Bounds on the lowest ²B₁ and ⁴B₁ levels of Li₂H₂⁵⁺ (pair of crossed bonds R apart, R = 1.25 bohr)

Three electrons move in the continuum around fixed nuclei: the bonds Li(1)–Li(2) and H(1)–H(2) have length R and are perpendicular to each other and to the line between their midpoints, which are R apart, where R = 1.25. In atomic units Ĥ = h₁ + h₂ + h₃ + 1/r₁₂ + 1/r₁₃ + 1/r₂₃, with h = −∇²/2 − 3/r_Li(1) − 3/r_Li(2) − 1/r_H(1) − 1/r_H(2). Energies omit the nuclear repulsion, 1/1.25 + 9/1.25 + 4·3/1.531 ≈ 15.838. The point group is C2v, with Li(1) at (0.63, 0, −0.31), Li(2) at (−0.63, 0, −0.31), H(1) at (0, 0.63, 0.94) and H(2) at (0, −0.63, 0.94). In each of the sectors ²B₁ (transforming like x) and ⁴B₁, the levels are E₀ ≤ E₁ ≤ …, with each multiplet counted once. Enclose E₀.

Bounds are rounded outwards (lower ones and ρ down, upper ones up). Percentage gaps come from the printed numbers.

The simplest bound unites the centres. With the hydrogen-like g_A = −∇²/2 − 8/r_A, h = (3/8)g_Li(1) + (3/8)g_Li(2) + (1/8)g_H(1) + (1/8)g_H(2), so dropping the repulsion and filling each g's shells gives at least −72 for doublets (1s² 2s) and −48 for quartets (1s 2s 2p). The states of h below −1.48 are counted by the eigenvalues above 1 of its Birman–Schwinger kernel. Expanding that in 2024 Sturmians, with a bound on the rest, shows that eigenvalue number 30 is at most 0.978, so there are only 29: 12×a₁ + 7×b₁ + 7×b₂ + 3×a₂. Gaussian orbitals |i⟩ approximate those, and 3×a₁ + 2×b₁ + b₂ + a₂ more allow for correlation. Bounds on their residuals prove h ≥ Σ eᵢ|i⟩⟨i| − 1.48(1 − P), where P projects on all 36. These are the main ones used below, with their radius about the centre of charge, their mean inverse distance from each kind of centre (which shows where they sit) and their e:

orbital | √⟨r²⟩ | ⟨1/r_Li(1)⟩ | ⟨1/r_H(1)⟩ | e
1a₁ | 0.793 | 1.88 | 0.70 | −8.757
1b₁ | 0.894 | 2.04 | 0.65 | −7.598
2a₁ | 1.15 | 0.88 | 1.19 | −5.210
1b₂ | 1.22 | 0.88 | 0.81 | −4.648
3a₁ | 1.6 | 0.88 | 0.58 | −3.793
4a₁ | 1.5 | 0.96 | 0.59 | −3.704
2b₁ | 1.6 | 0.78 | 0.73 | −3.477
1a₂ | 1.6 | 0.76 | 0.58 | −3.167
5a₁ | 1.7 | 0.67 | 0.73 | −3.076
3b₁ | 2.0 | 0.74 | 0.45 | −3.031

Without repulsion a configuration has its bare energy, the sum of its e. Bazley's projection restores part of the repulsion: by Cauchy–Schwarz, 1/r₁₂ is at least the operator that is (Q r₁₂ Q)⁻¹ on a set Q of orbital pairs and 0 elsewhere. One use of it is to split Ĥ into pairs, as half the sum of hᵢ + hⱼ + 2/rᵢⱼ. Each term is then above −14.755 (³B₁) as a triplet and −15.280 (¹A₁) as a singlet. That gives (3/4)(−14.755 − 15.280) ≥ −22.527 for doublets, which have on average 3/2 pairs of each kind, and (3/2)(−14.755) ≥ −22.133 for quartets, whose three pairs are all triplets. With the three projected repulsions kept together, a state with an electron outside P is only known to lie above the other two electrons' bound plus that electron's −1.48. That is a ceiling on the bounds, at −16.313 − 1.48 = −17.793 for doublets and −15.545 − 1.48 = −17.025 for quartets. With all pairs in Q, the sectors with the lowest bounds are:

sector | lowest configuration | bare | configurations | E₀ ≥
²B₁ | (1a₁)² 1b₁ | −8.757 − 8.757 − 7.598 = −25.112 | 3945 | −21.837
²A₁ | 1a₁ (1b₁)² | −8.757 − 7.598 − 7.598 = −23.953 | 4111 | −20.726
²B₂ | (1a₁)² 1b₂ | −8.757 − 8.757 − 4.648 = −22.162 | 3824 | −19.432
²A₂ | 1a₁ 1b₁ 1b₂ | −8.757 − 7.598 − 4.648 = −21.003 | 3660 | −18.618
⁴B₁ | 1a₁ 1b₁ 2a₁ | −8.757 − 7.598 − 5.210 = −21.565 | 1815 | −19.302
⁴A₂ | 1a₁ 1b₁ 1b₂ | −8.757 − 7.598 − 4.648 = −21.003 | 1760 | −18.697
⁴A₁ | 1a₁ 1b₁ 2b₁ | −8.757 − 7.598 − 3.477 = −19.832 | 1793 | −17.804
⁴B₂ | 1a₁ 1b₁ 1a₂ | −8.757 − 7.598 − 3.167 = −19.522 | 1772 | −17.470

The next bare energies in ²B₁ are 1a₁ 1b₁ 2a₁ at −21.565, (1a₁)² 2b₁ at −20.991 and (1a₁)² 3b₁ at −20.545. The next bare energies in ⁴B₁ are 1a₁ 1b₁ 3a₁ at −20.148, 1a₁ 1b₁ 4a₁ at −20.059 and 1a₁ 1b₁ 5a₁ at −19.431. With Q limited to pairs of the lowest orbitals (160 s in all), the ceiling and the first two levels' bounds are:

orbitals | ²B₁ ceiling | E₀ ≥ | E₁ ≥ | ⁴B₁ ceiling | E₀ ≥ | E₁ ≥
2 | −17.889 | −22.118 | −20.815 | −17.084 | −20.815 | −19.398
3 | −17.882 | −22.105 | −19.880 | −17.084 | −19.453 | −19.398
4 | −17.879 | −22.102 | −19.877 | −17.084 | −19.453 | −19.398
6 | −17.854 | −22.037 | −19.852 | −17.060 | −19.420 | −18.657
9 | −17.852 | −22.021 | −19.404 | −17.058 | −19.399 | −18.655
13 | −17.844 | −21.996 | −19.274 | −17.055 | −19.367 | −18.097
29 | −17.834 | −21.963 | −19.248 | −17.047 | −19.346 | −18.065
32 | −17.816 | −21.908 | −19.217 | −17.034 | −19.322 | −18.034
36 | −17.793 | −21.837 | −19.191 | −17.025 | −19.302 | −18.011

For a normalized ψ of K symmetrized correlated Gaussians, λ = ⟨Ĥ⟩ is an upper bound and r = (Ĥ − λ)ψ is the residual. If λ < ρ ≤ E₁, then (Ĥ − E₀)(Ĥ − ρ) ≥ 0, which gives Temple's E₀ ≥ λ − ‖r‖²/(ρ − λ). Even with half its kinetic energy, h is certified to stay above −14.3. So with T the electrons' kinetic energy and any s > 0, Ĥ + c ≥ (T + s)/2 for c = 42.9 + s/2. Dividing the product by Ĥ + c discounts the residual's short wavelengths, and gives the weighted bound E₀ ≥ λ − μ(ρ + c)/(ρ − λ) for a certified μ ≥ 2⟨r|(T + s)⁻¹|r⟩. Both norms are rounded up far enough to cover the rounding of λ.

²B₁ has ρ = −19.191, s = 10 and c = 47.9:

K | λ | ‖r‖² | μ | Temple's bound | weighted bound | seconds
2 | −20.976 | 59.8 | 0.982 | −54.5 | −36.770 | 0.1
4 | −21.432 | 46.9 | 0.346 | −42.4 | −25.865 | 0.2
8 | −21.563 | 33.8 | 0.135 | −35.9 | −23.197 | 0.6
16 | −21.611 | 16.8 | 0.0442 | −28.56 | −22.136 | 1.8
32 | −21.630 | 12.4 | 0.0156 | −26.72 | −21.814 | 6.8
64 | −21.6361 | 5.61 | 0.00410 | −23.94 | −21.6843 | 24
128 | −21.6376 | 3.04 | 0.000865 | −22.89 | −21.6478 | 110

In the last row ρ − λ = 2.4466, so the weighted bound subtracts 0.000865·28.709/2.4466 ≤ 0.0102.

⁴B₁ has ρ = −18.011, s = 10 and c = 47.9:

K | λ | ‖r‖² | μ | Temple's bound | weighted bound | seconds
2 | −18.912 | 48.3 | 0.463 | −72.6 | −34.272 | 0.1
4 | −19.062 | 31.7 | 0.186 | −49.3 | −24.352 | 0.3
8 | −19.170 | 23.3 | 0.0994 | −39.3 | −21.734 | 0.9
16 | −19.213 | 13.3 | 0.0357 | −30.3 | −20.101 | 2.5
32 | −19.230 | 8.63 | 0.0120 | −26.31 | −19.525 | 8.3
64 | −19.2358 | 5.56 | 0.00314 | −23.78 | −19.3125 | 31
128 | −19.2370 | 2.69 | 0.000747 | −21.44 | −19.2553 | 110

In the last row ρ − λ = 1.2260, so the weighted bound subtracts 0.000747·29.889/1.2260 ≤ 0.0183.

Here are the lower bounds together. In brackets is each one's gap to the best upper bound, relative to the ionization energy (the ion's ground energy, from a separate trial function, less this level's upper bound: −16.240 + 21.637 = 5.397 for ²B₁) and the mean electron repulsion (2.209 for ⁴B₁).

method | ²B₁ | ⁴B₁
united centres | −72 (933%) | −48 (1302%)
bare | −25.112 (64%) | −21.565 (105%)
pairs | −22.527 (16%) | −22.133 (131%)
Bazley, 36 orbitals | −21.837 (3.7%) | −19.302 (2.9%)
Temple | −22.89 (23%) | −21.44 (100%)
weighted | −21.6478 (0.19%) | −19.2553 (0.83%)
E₀ ∈ | [−21.6478, −21.6376] | [−19.2553, −19.2370]

⁴B₁ − ²B₁ is in [2.3823, 2.4108], and the first row whose bound on ⁴B₁ proves that order is "bare". Adding at least 15.838 for the centres puts ²B₁ above −5.810, at least 5.912 above separated ground-state Li⁺ + Li²⁺ + H⁺ + H⁺ (at most −(3 − 5/16)² − 9/2 ≤ −11.722, by a screened 1s² trial function). Adding at least 15.838 for the centres puts ⁴B₁ above −3.418, at least 6.082 above separated ground-state Li²⁺ + Li²⁺ + H + H⁺ (−9/2 − 9/2 − 1/2 = −9.5). The lowest doublet is ²B₁, as the same methods give ²A₁ ≥ −20.726, ²B₂ ≥ −19.432 and ²A₂ ≥ −18.618. The lowest quartet is ⁴B₁, as the same methods give ⁴A₂ ≥ −18.697, ⁴A₁ ≥ −17.804 and ⁴B₂ ≥ −17.470. The last trial functions have these means, which are not bounds (Σ runs over the electrons or their pairs, and equivalent centres are averaged):

state | kinetic energy | r₁₂ | Σ1/rᵢⱼ | Σ1/r_Li(1) | Σ1/r_H(1)
²B₁ | 12.127 | 1.19 | 3.255 | 5.484 | 2.057
⁴B₁ | 11.630 | 1.53 | 2.209 | 4.665 | 2.544